Testing nine moments of two boson modes

The a are boson annihilation operators. Does any state have these means?
  (a) ⟨a₁⟩ = 0.2, ⟨a₁†a₁⟩ = 0.4, ⟨a₂†a₁⟩ = −0.1, ⟨a₂†a₂⟩ = 0.45, ⟨a₁†a₁²⟩ = 0, ⟨a₂†a₁²⟩ = 0.2, ⟨a₁†²a₁²⟩ = 0, ⟨a₁†a₂†a₁²⟩ = −0.4, ⟨a₁†a₂†a₁a₂⟩ = 0.2
  (b) ⟨a₁⟩ = −0.5, ⟨a₁†a₁⟩ = 1.6, ⟨a₂†a₁⟩ = −0.3, ⟨a₂†a₂⟩ = 0.6, ⟨a₁†a₁²⟩ = −0.9, ⟨a₂†a₁²⟩ = 0.6, ⟨a₁†²a₁²⟩ = 1.9, ⟨a₁†a₂†a₁²⟩ = 0.5, ⟨a₁†a₂†a₁a₂⟩ = 0.1
  (c) ⟨a₁⟩ = −0.2, ⟨a₁†a₁⟩ = 0.6, ⟨a₂†a₁⟩ = 0.4, ⟨a₂†a₂⟩ = 0.5, ⟨a₁†a₁²⟩ = −0.7, ⟨a₂†a₁²⟩ = −0.2, ⟨a₁†²a₁²⟩ = 0.3, ⟨a₁†a₂†a₁²⟩ = 0, ⟨a₁†a₂†a₁a₂⟩ = 0.5
  (d) ⟨a₁⟩ = −0.08, ⟨a₁†a₁⟩ = 1.6, ⟨a₂†a₁⟩ = 0.64, ⟨a₂†a₂⟩ = 0.34, ⟨a₁†a₁²⟩ = 0.2, ⟨a₂†a₁²⟩ = −0.16, ⟨a₁†²a₁²⟩ = 1.28, ⟨a₁†a₂†a₁²⟩ = 0.64, ⟨a₁†a₂†a₁a₂⟩ = 0.32

(a) For A = x₁ + x₂·a₁ + x₃·a₁†a₁ + x₄·a₁†a₂ with real x, every state has ⟨A†A⟩ = xᵀMx ≥ 0. Here Mᵢⱼ is the real part of ⟨Oᵢ†Oⱼ⟩, for the operators O in A. The given means are real, so the adjoint of each operator has the same mean:
  M₁₁ = 1; M₁₂ = ⟨a₁⟩; M₁₃ = ⟨a₁†a₁⟩; M₁₄ = ⟨a₂†a₁⟩
  M₂₂ = ⟨a₁†a₁⟩; M₂₃ = ⟨a₁†a₁²⟩; M₂₄ = ⟨a₂†a₁²⟩
  M₃₃ = ⟨a₁†a₁⟩ + ⟨a₁†²a₁²⟩; M₃₄ = ⟨a₂†a₁⟩ + ⟨a₁†a₂†a₁²⟩
  M₄₄ = ⟨a₂†a₂⟩ + ⟨a₁†a₂†a₁a₂⟩
With the given numbers, M = [[1, 0.2, 0.4, −0.1], [0.2, 0.4, 0, 0.2], [0.4, 0, 0.4, −0.5], [−0.1, 0.2, −0.5, 0.65]]. No principal 2 × 2 minor is negative. Completing squares,
  20xᵀMx = 2(x₁ + 2x₂ + x₄)² + (1/2)(4x₁ + 4x₃ − 5x₄)² + (2/5)(5x₁ + 3x₄)² − (51/10)x₄².

The squared forms are independent, so a negative coefficient makes xᵀMx negative for some x, and no state has these means. For example, A = 1 − a₁†a₂ − 2a₁†a₁ demands 1 + 2⟨a₂†a₁⟩ + ⟨a₂†a₂⟩ + ⟨a₁†a₂†a₁a₂⟩ + 4⟨a₁†a₂†a₁²⟩ + 4⟨a₁†²a₁²⟩ ≥ 0, but 1 + 2·(−0.1) + 0.45 + 0.2 + 4·(−0.4) = −0.15.

(b) With the given numbers, M = [[1, −0.5, 1.6, −0.3], [−0.5, 1.6, −0.9, 0.6], [1.6, −0.9, 3.5, 0.2], [−0.3, 0.6, 0.2, 0.7]]. Completing squares,
  10xᵀMx = (1/7)(−3x₁ + 6x₂ + 2x₃ + 7x₄)² + (1/427)(61x₁ − 17x₂ + 118x₃)² + (1/6771)(−367x₂ + 111x₃)² − (1078/111)x₂².

No state has these means: A = 3 − a₁ + 3a₁†a₂ − 2a₁†a₁ demands 9 − 6⟨a₁⟩ + 6⟨a₂†a₁⟩ − 7⟨a₁†a₁⟩ + 9⟨a₂†a₂⟩ − 6⟨a₂†a₁²⟩ + 4⟨a₁†a₁²⟩ + 9⟨a₁†a₂†a₁a₂⟩ − 12⟨a₁†a₂†a₁²⟩ + 4⟨a₁†²a₁²⟩ ≥ 0, but 9 − 6·(−0.5) + 6·(−0.3) − 7·1.6 + 9·0.6 − 6·0.6 + 4·(−0.9) + 9·0.1 − 12·0.5 + 4·1.9 = −0.3.

(c) With the given numbers, M = [[1, −0.2, 0.6, 0.4], [−0.2, 0.6, −0.7, −0.2], [0.6, −0.7, 0.9, 0.4], [0.4, −0.2, 0.4, 1]]. Completing squares,
  10xᵀMx = (2/5)(5x₁ − x₂ + 3x₃ + 2x₄)² + (2/105)(−3x₂ + 4x₃ + 21x₄)² + (1/266)(38x₂ − 39x₃)² − (71/114)x₃².

No state has these means: A = 1 − 2a₁ − 2a₁†a₁ demands 1 − 4⟨a₁⟩ + 4⟨a₁†a₁⟩ + 8⟨a₁†a₁²⟩ + 4⟨a₁†²a₁²⟩ ≥ 0, but 1 − 4·(−0.2) + 4·0.6 + 8·(−0.7) + 4·0.3 = −0.2.

(d) With the given numbers, M = [[1, −0.08, 1.6, 0.64], [−0.08, 1.6, 0.2, −0.16], [1.6, 0.2, 2.88, 1.28], [0.64, −0.16, 1.28, 0.66]]. Completing squares,
  50xᵀMx = (2/25)(25x₁ − 2x₂ + 40x₃ + 16x₄)² + (1/100)(41x₂ + 40x₃ + 32x₄)² + (1/1425)(−464x₂ + 57x₄)² − (20113/228)x₂².

No state has these means: A = 3 + a₁ + 4a₁†a₂ − 3a₁†a₁ demands 9 + 6⟨a₁⟩ − 8⟨a₁†a₁⟩ + 16⟨a₂†a₂⟩ + 8⟨a₂†a₁²⟩ − 6⟨a₁†a₁²⟩ + 16⟨a₁†a₂†a₁a₂⟩ − 24⟨a₁†a₂†a₁²⟩ + 9⟨a₁†²a₁²⟩ ≥ 0, but 9 + 6·(−0.08) − 8·1.6 + 16·0.34 + 8·(−0.16) − 6·0.2 + 16·0.32 − 24·0.64 + 9·1.28 = −0.04.